Choosing N-representability conditions beyond P, Q and G: 10 electrons in 7 orbitals of hydrogen peroxide with its O1–O2–H4 angle at 80°

Hydrogen peroxide (H₂O₂, SMILES OO, with its heavy atoms numbered from the left), with its O1–O2–H4 angle set to 80°. Bond lengths in Å: O1–O2 1.42; O2–H4 0.97. We keep 10 electrons in 7 localized RHF/cc-pVDZ orbitals, and freeze the other 8. Filled in the mean field: 1 = σ(O2–H4), 2 = sp(O1), 3 = σ(O1–O2), 4 = p(O2), 5 = p(O1). Empty: 6 = σ*(O1–O2), 7 = σ*(O2–H4).

H = Σ h_pq E_pq + ½ Σ (pq|rs)(E_pq E_rs − δ_qr E_ps), where E_pq = a_p†a_q + b_p†b_q, and a and b annihilate up and down electrons. Our bounds are for this finite model, defined by these rounded integrals, with h_pq = h_qp, (pq|rs) = (qp|rs) = (rs|pq) and all others zero. Repulsion integrals under 10 were replaced by their mean field. All energies are in millihartree.
h11 = −5480, h22 = −5514, h33 = −5955, h44 = −5025, h55 = −5145, h66 = −5221, h77 = −3963, h12 = −19, h13 = −381, h16 = 206, h17 = −610, h23 = −353, h26 = −260, h27 = −78, h36 = −65, h37 = −69, h45 = −83, h67 = −14
(11|11) = 868, (11|22) = 334, (11|33) = 535, (11|44) = 669, (11|55) = 329, (11|66) = 542, (11|77) = 703, (22|22) = 904, (22|33) = 551, (22|44) = 318, (22|55) = 735, (22|66) = 565, (22|77) = 323, (33|33) = 750, (33|44) = 568, (33|55) = 575, (33|66) = 700, (33|77) = 460, (44|44) = 792, (44|55) = 337, (44|66) = 583, (44|77) = 550, (55|55) = 790, (55|66) = 571, (55|77) = 310, (66|66) = 706, (66|77) = 465, (77|77) = 665
(13|13) = 29, (14|14) = 60, (16|16) = 30, (17|17) = 173, (23|23) = 38, (25|25) = 108, (26|26) = 55, (34|34) = 28, (35|35) = 30, (36|36) = 222, (37|37) = 13, (46|46) = 27, (47|47) = 24, (56|56) = 27, (67|67) = 16
(11|12) = −23, (11|13) = 36, (11|16) = −20, (11|17) = 97, (11|23) = 22, (11|26) = 47, (11|27) = −13, (11|36) = −150, (22|13) = 19, (22|16) = −30, (22|23) = 12, (22|26) = −17, (22|27) = 33, (22|36) = 189, (22|37) = 12, (33|13) = 38, (33|16) = −39, (33|17) = 96, (33|23) = 46, (33|26) = 61, (33|27) = 10, (33|37) = 23, (44|12) = −16, (44|13) = 18, (44|17) = 167, (44|23) = 11, (44|26) = 49, (44|36) = −180, (55|13) = 13, (55|16) = −30, (55|17) = 16, (55|23) = 24, (55|27) = 25, (55|36) = 182, (55|37) = 11, (66|13) = 23, (66|16) = −27, (66|17) = 116, (66|23) = 27, (66|26) = 45, (66|27) = 10, (66|37) = 17, (77|12) = −14, (77|13) = 26, (77|16) = −13, (77|23) = 20, (77|26) = 38, (77|27) = −10, (77|36) = −107
(12|36) = 10, (13|16) = −27, (13|37) = 15, (13|67) = −17, (14|34) = 14, (14|46) = −12, (14|47) = 30, (16|37) = −16, (16|67) = 19, (17|26) = 11, (17|36) = −76, (23|26) = 42, (23|36) = 19, (25|35) = 24, (25|56) = 19, (26|36) = −11, (27|36) = 17, (34|35) = 10, (34|46) = −26, (35|56) = 26, (37|67) = −13

How cheaply can we bound the energy E of the lowest singlet to within 0.1? The variational 2-RDM (two-electron reduced density matrix) lower bound, or bootstrap, is a semidefinite program. Its unknowns are the one- and two-body moments (expectation values), and it minimizes ⟨H⟩ under conditions that the true state meets. The moments that it finds, the minimizer, need not be those of any state. They can be taken real, and averaged over spin rotations and the changes of orbitals' signs that leave H unchanged. We start with the sum rules ⟨N⟩ = 10, ⟨E_pq N⟩ = 10⟨E_pq⟩ and ⟨S²⟩ = 0, and with ⟨O†O⟩ ≥ 0 for every O that removes two electrons (the P condition), adds two (Q) or moves one (G). At each step we try further conditions, going on to larger ones, up to a limit, if none gains much. We shortlist them by their results, and from that list keep the cheapest that meets the target, or else the cheapest that gains at least two thirds as much as the best.

For orbital 1, say, α1 = a1†a1, β1 = b1†b1, α1′ = 1 − α1, n1 = E11, m1 = 2 − n1, S1 is its spin, and z1, s1 and d1 project on zero, single and double occupation. A configuration lists the number of electrons in each orbital. The upper bound comes from a trial state, here the lowest singlet eigenvector, at −30976.746. Its main configurations, with their weights rounded down, are 2222200 96.1%, 2202220 2.1%, 0222202 0.67%, 1212211 0.35%, 2112220 0.16%, 1212220 0.08%. Numbers are computed in floating point unless they are called proved. Proved bounds are rounded outwards. Unproved energies and gains can be off by 1 in their last digit, as we round them so that they add up. Working uses the printed numbers, an expectation value given without working uses the unrounded moments, and a 0 may be a small number rounded.

Step 1. P, Q and G give −30979.197, which leaves a gap of 2.451. We show a few of the moments, rounded, in units of 10⁻⁴. We mostly pick ones that differ a lot from the trial state's, or that a test below depends on.
moment | meaning | trial state | minimizer
z1 | σ(O2–H4) empty | 73 | 85
m1n6 | holes in σ(O2–H4) times electrons in σ*(O1–O2) | 79 | 170
n6n7 | electrons in σ*(O1–O2) times electrons in σ*(O2–H4) | 54 | 165
S1·S3 | spin correlation of σ(O2–H4) and σ(O1–O2) | −24 | −25
S1·S6 | spin correlation of σ(O2–H4) and σ*(O1–O2) | 9 | 16
E71² | a pair from σ(O2–H4) to σ*(O2–H4) | −1658 | −1760
E31E76 | electrons from σ(O2–H4) to σ(O1–O2) and from σ*(O1–O2) to σ*(O2–H4) | 240 | 293
Against the trial state, the minimizer changes the terms of H that move no electrons by +3.61. Among the others, it saves most on moving a pair from σ(O2–H4) to σ*(O2–H4) (−1.77), then a pair from σ(O1–O2) to σ*(O1–O2) (−1.35), then two electrons from σ(O2–H4) and σ(O1–O2) to σ*(O1–O2) and σ*(O2–H4) (−0.98).
With K = n6 + n7 electrons excited, ⟨K(K − 1)⟩/⟨K⟩ would be 1 for double excitations alone. It is 1.02 in the trial state and 1.30 in the minimizer, whose excitations come in larger bunches.

To find the numbered tests, we scan thousands of simple inequalities at the minimizer, and pick a few that it breaks, favouring short ones with a large estimated gain. For contrast, we sometimes add one that it meets.

(1) The spin of σ(O2–H4) can't pair fully with σ(O1–O2) and σ*(O2–H4) at once. They have spin j ≤ 1, and its product with a spin ½ is at least −(j + 1)/2. So S1·(S3 + S7) ≥ −s1.
⟨s1 + S1·S3 + S1·S7⟩ = 42 + (−25) + (−22) = −5, which is impossible. The trial state gives 4.7. Mixing in 5/9.7 ≈ 52% of the trial state would repair it, so alone it can close at most that much of the gap.

Erdahl's T2 condition is ⟨O†O + OO†⟩ ≥ 0 for any sum O of products of a creator followed by two annihilators. The three-body terms cancel.
(2) This tests the amplitude for moving two electrons from σ(O2–H4) and σ*(O1–O2) to σ(O1–O2) and σ*(O2–H4) with the T2 operators u = b1†a1a7, v = b3†a1a6 and w = b1†a3a7, writing (u,v) for ⟨u†v + vu†⟩.
(u,u) = ⟨α1β1′α7 + α1′β1α7′⟩ = ⟨½ m1 − z1 + ⅔ S1·S7⟩ = ½(213) − 85 + ⅔(−22) ≈ 6.8
(v,v) = ⟨α1β3′α6 + α1′β3α6′⟩ = ⟨½ m1 − ¼ m1m3 − ¼ m1n6 + ¼ m3n6 + ⅓ S1·S3 + ⅓ S1·S6 + ⅓ S3·S6⟩ = ½(213) − ¼(95) − ¼(170) + ¼(989) + ⅓(−25) + ⅓(16) + ⅓(−19) ≈ 278
(w,w) = ⟨β1′α3α7 + β1α3′α7′⟩ = ⟨½ m3 − ¼ m1m3 + ¼ m1n7 − ¼ m3n7 + ⅓ S1·S3 + ⅓ S1·S7 + ⅓ S3·S7⟩ = ½(511) − ¼(95) + ¼(370) − ¼(96) + ⅓(−25) + ⅓(−22) + ⅓(12) ≈ 289
(u,v) = ⟨−a7†b3†b1a6⟩ = ⟨−⅓ E31E76 − ⅙ E71E36⟩ = −⅓(293) − ⅙(−268) = −53
(u,w) = ⟨−a3†a1 + a3†a1β1′ + a3†a1α7⟩ = ⟨−½ E31 + ½ E31m1 + ⅙ E31n7 − ⅙ E71E37⟩ = −½(99) + ½(29) + ⅙(44) − ⅙(−23) ≈ −23.8
(v,w) = 0
For O = 12u + 2v + w, (O,O) = 144(6.8) + 4(278) + 289 + 48(−53) + 24(−23.8) + 4(0) = −735, which is impossible. The trial state gives 574.

(3) The spin of σ*(O1–O2) can couple to σ(O2–H4) only while that holds one electron, and S1·S6 is −¾ in a singlet and ¼ in a triplet. So S1·S6 ≤ ¼ s1.
⟨¼ s1 − S1·S6⟩ = ¼(42) − 16 = −5.5, which is impossible. The trial state gives 4. So alone it can close at most 5.5/9.5 ≈ 58% of the gap.

T1 is like T2, but for products of three annihilators. T2′ extends T2 by letting each of its two squares add its own single annihilators, on any of the same orbitals, to O. Three sets in braces give the orbitals for each of O's three factors. Doublet or quartet limits O to that spin. We can ask that a few orbitals have a positive reduced density matrix, with only the electron numbers and spins that the other orbitals can complete. Its higher moments are new unknowns, shared with any other condition on those orbitals.
A condition's cost is its number of Lagrange multipliers: one for an equation or inequality, and r(r + 1)/2 for each spin block with r rows, which makes 3724 for P, Q and G. Its least eigenvalue is that of its matrix at the current minimizer, in the moments' units, with a row for each distinct product of operators. Its gain is the rise in the bound when we add it and solve again. A density matrix has a row for each allowed state. Higher moments are chosen to make the least eigenvalue as large as possible, even where kept conditions share them.
To search for good orbitals for a type of condition, we estimate the gains of many choices, solve with up to three of the most promising, and list the best. Other candidates may just take the orbitals of a numbered test. In all we solve with 15 conditions, and list 10.
condition | cost | least eigenvalue | gain
(3) alone | 1 | – | 0.031
(1) alone | 1 | – | 0.036
(2) with any coefficients | 6 | −5.1 | 0.161
density matrix of {1,6} | 15 | −3.4 | 0.038
(1) for every choice of orbitals | 105 | – | 0.038
T2′ on {1,2,3}†{1}{6,7} | 274 | −16 | 0.410
density matrix of {1,3,6,7} | 507 | −2.0 | 1.920
quartet T1 | 630 | 0.80 | 0.000
T2 on {1,3,7}†{1,7}{1,3,6,7} | 786 | −22 | 0.924
quartet T2 on {1,2,3,7}†{1,3,6,7}{2,3,6,7} | 820 | −17 | 1.610
We keep the density matrix of {1,3,6,7}, and the gap falls to 0.531.

Step 2. The unit is now 10⁻⁵.
moment | meaning | trial state | minimizer
z4 | p(O2) empty | 74 | 96
m2m4 | holes in sp(O1) times holes in p(O2) | 1 | 91
m2n7 | holes in sp(O1) times electrons in σ*(O2–H4) | 68 | 181
S4·S6 | spin correlation of p(O2) and σ*(O1–O2) | 0 | −9
E71E63 | electrons from σ(O2–H4) to σ*(O2–H4) and from σ(O1–O2) to σ*(O1–O2) | 10487 | 10855

(4) An odd number of electrons in p(O1) and σ*(O1–O2) leaves a net spin. With Y = m5 − n6 + 1 and T = 2 S4 + S5 + S6, Y + 2Tz is odd, so its square is at least 1, and averaging over rotations gives 3Y² + 4T² ≥ 3.
⟨Y²⟩ = ⟨1 + 3 m5 − n6 + 2 z5 + 2 d6 − 2 m5n6⟩ = 100000 + 3(123) − 5756 + 2(51) + 2(2626) − 2(244) = 99479
⟨T²⟩ = ⟨3 s4 + ¾ s5 + ¾ s6 + 4 S4·S5 + 4 S4·S6 + 2 S5·S6⟩ = 3(22) + ¾(20) + ¾(503) + 4(−15) + 4(−9) + 2(0) ≈ 362
⟨3Y² + 4T² − 3⟩ = 3(99479) + 4(362) − 300000 = −115, which is impossible. The trial state gives 2.4.

(5) An orbital that is empty or doubly occupied acts as a spin ½ (Anderson's pseudospin), which adding a pair flips. W = ¼[(n2 − 1)(n4 − 1) + (E24² + E42²)] is a product of the pseudospins of sp(O1) and p(O2). It is ¼ or −¾ if neither is singly occupied, and otherwise 0. So W ≤ ¼(1 − s2).
⟨¼(1 − s2) − W⟩ = ⟨¼ m4 + ½ z2 − ¼ m2m4 − ½ E42²⟩ = ¼(214) + ½(97) − ¼(91) − ½(138) = 10.25, so it holds. The trial state gives 18.8.

(6) This tests the amplitude for moving an electron from p(O2) to p(O1) with the T2 operators u = b4†a4b7, v = b5†a4b7 and w = b4†a4b6.
(u,u) = ⟨α4β4′β7 + α4′β4β7′⟩ = ⟨½ m4 − z4 − ⅔ S4·S7⟩ = ½(214) − 96 − ⅔(7) ≈ 6.3
(v,v) = ⟨α4β5′β7 + α4′β5β7′⟩ = ⟨½ m4 − ¼ m4m5 − ¼ m4n7 + ¼ m5n7 + ⅓ S4·S5 − ⅓ S4·S7 − ⅓ S5·S7⟩ = ½(214) − ¼(22) − ¼(197) + ¼(10) + ⅓(−15) − ⅓(7) − ⅓(1) ≈ 47
(w,w) = ⟨α4β4′β6 + α4′β4β6′⟩ = ⟨½ m4 − z4 − ⅔ S4·S6⟩ = ½(214) − 96 − ⅔(−9) = 17
(u,v) = ⟨b5†b4α4′ − b5†b4β7⟩ = ⟨½ E54m4 − ⅙ E54n7 + ⅙ E74E57⟩ = ½(55) − ⅙(5) + ⅙(−6) ≈ 25.7
(u,w) = ⟨−b7†b6α4′ + b7†b6β4′⟩ = ⟨−⅙ E76m4 + ⅓ E74E46⟩ = −⅙(20) + ⅓(30) ≈ 6.7
(v,w) = ⟨−b4†b7†b6b5⟩ = ⟨−⅙ E45E76 + ⅙ E75E46⟩ = −⅙(3) + ⅙(−3) = −1
For O = 4u − 2v − w, (O,O) = 16(6.3) + 4(47) + 17 − 16(25.7) − 8(6.7) + 4(−1) = −163, which is impossible. The trial state gives 25.4.

We solve with 15 conditions, and list 10.
condition | cost | least eigenvalue | gain
(4) alone | 1 | – | 0.003
(5) alone | 1 | – | 0.000
T2 on {4,5}†{4}{6,7} | 46 | −15 | 0.013
density matrix of {4,5,6} | 91 | −0.63 | 0.004
T2 on {4}†{4,5}{1,2,3,6,7} | 265 | −11 | 0.014
density matrix of {1,2,3,4} | 507 | −1.7 | 0.071
quartet T1 | 630 | 20 | 0.000
T2′ on {4,5}†{4,5}{2,6,7} | 673 | −17 | 0.023
quartet T2 on {1,2,3,7}†{1,3,6,7}{2,3,6,7} | 820 | −26 | 0.182
quartet T2 on {1,2,3,6}†{1,3,6,7}{2,3,6,7} | 820 | −28 | 0.193
We keep quartet T2 on {1,2,3,6}†{1,3,6,7}{2,3,6,7}, and the gap falls to 0.338.

Step 3. The unit is now 10⁻⁴.
moment | meaning | trial state | minimizer
z4 | p(O2) empty | 7 | 9
m4n7 | holes in p(O2) times electrons in σ*(O2–H4) | 8 | 18
n6n7 | electrons in σ*(O1–O2) times electrons in σ*(O2–H4) | 54 | 67
S4·S7 | spin correlation of p(O2) and σ*(O2–H4) | 0 | 1
E71E63 | electrons from σ(O2–H4) to σ*(O2–H4) and from σ(O1–O2) to σ*(O1–O2) | 1049 | 1071

(7) W = S4·S5 − S4·S7 vanishes unless p(O2) has an unpaired electron. If only orbital 5 has one too, W ≥ −¾, and if only 7 has, W ≥ −¼. If both have, W is 0 in the quartet and ±½√3 in the doublets. So, rounding down, W ≥ −⅞ s4.
⟨⅞ s4 + S4·S5 − S4·S7⟩ = −0.3, which is impossible. The trial state gives 0.24.

(8) This tests the amplitude for moving an electron from p(O2) to p(O1) with the T2 operators u = b4†a4b7 and v = b5†a4b7.
(u,u) = ⟨α4β4′β7 + α4′β4β7′⟩ = ⟨½ m4 − z4 − ⅔ S4·S7⟩ = ½(20) − 9 − ⅔(1) ≈ 0.3
(v,v) = ⟨α4β5′β7 + α4′β5β7′⟩ = ⟨½ m4 − ¼ m4m5 − ¼ m4n7 + ¼ m5n7 + ⅓ S4·S5 − ⅓ S4·S7 − ⅓ S5·S7⟩ = ½(20) − ¼(3) − ¼(18) + ¼(2) + ⅓(−2) − ⅓(1) − ⅓(0) = 4.25
(u,v) = ⟨b5†b4α4′ − b5†b4β7⟩ = ⟨½ E54m4 − ⅙ E54n7 + ⅙ E74E57⟩ = ½(5) − ⅙(1) + ⅙(−1) ≈ 2.2
For O = 2u − v, (O,O) = 4(0.3) + 4.25 − 4(2.2) = −3.35, which is impossible. The trial state gives 0.5.

Braces limit O to some orbitals.
We solve with 21 conditions, and list 12. From a long list like this one we also drop some at random, but never the best of all.
condition | cost | least eigenvalue | gain
density matrix of {4,5,7} | 91 | −0.13 | 0.019
T2 on {4,5,7} | 423 | −1.2 | 0.013
density matrix of {4,5,6,7} | 507 | −0.11 | 0.042
quartet T1 | 630 | 1.4 | 0.000
T2 on {4,5}†{4,5}{1,2,3,7} | 664 | −1.3 | 0.017
T1 on {1,3,4,6,7} | 875 | −0.06 | 0.000
quartet T2 on {2,4,5,6}†{2,4,5,6,7}{3,4,5,6,7} | 1830 | −0.79 | 0.022
T1 on {1,2,3,4,5,6} | 2695 | −2.5 | 0.029
T2 on {1,2,3,6,7}†{6,7}{1,2,3,6} | 3480 | −0.77 | 0.017
all of T1 | 6958 | −2.9 | 0.074
quartet T2 on {2,3,4,5,6,7}†{1,3,4,5,6,7}{2,3,4,5,6,7} | 8001 | −1.2 | 0.073
T2′ on {1,2,3,4,6,7} | 30201 | −3.7 | 0.293
We keep T2′ on {1,2,3,4,6,7}, and the gap falls to 0.045.

These three additions cost 31528, and meet the target. Leaving out each addition in turn would lose 0.012, 0.000 and 0.293. So quartet T2 on {1,2,3,6}†{1,3,6,7}{2,3,6,7}, the costliest that the target can spare, could now be dropped, which would save 820 and leave a gap of 0.045. For comparison, P, Q and G would leave 1.441 with all of T1 at a cost of 6958, or 0.022 with all of T2′ at a cost of 74781.

For the conditions that we kept, the Lagrange multipliers write H as a constant plus terms with nonnegative expectation values (a sum-of-squares certificate, too long to print). Rounding them and the trial state, checking in exact arithmetic and rounding the result outwards proves −30976.792 ≤ E ≤ −30976.746.
Evaluating the certificate in the trial state shows where the remaining gap is, rounded so as to add up: 0.002 in P, 0.006 in Q, 0.004 in G, 0.002 in the density matrix of {1,3,6,7} and 0.031 in T2′ on {1,2,3,4,6,7}. The other condition has under 0.001.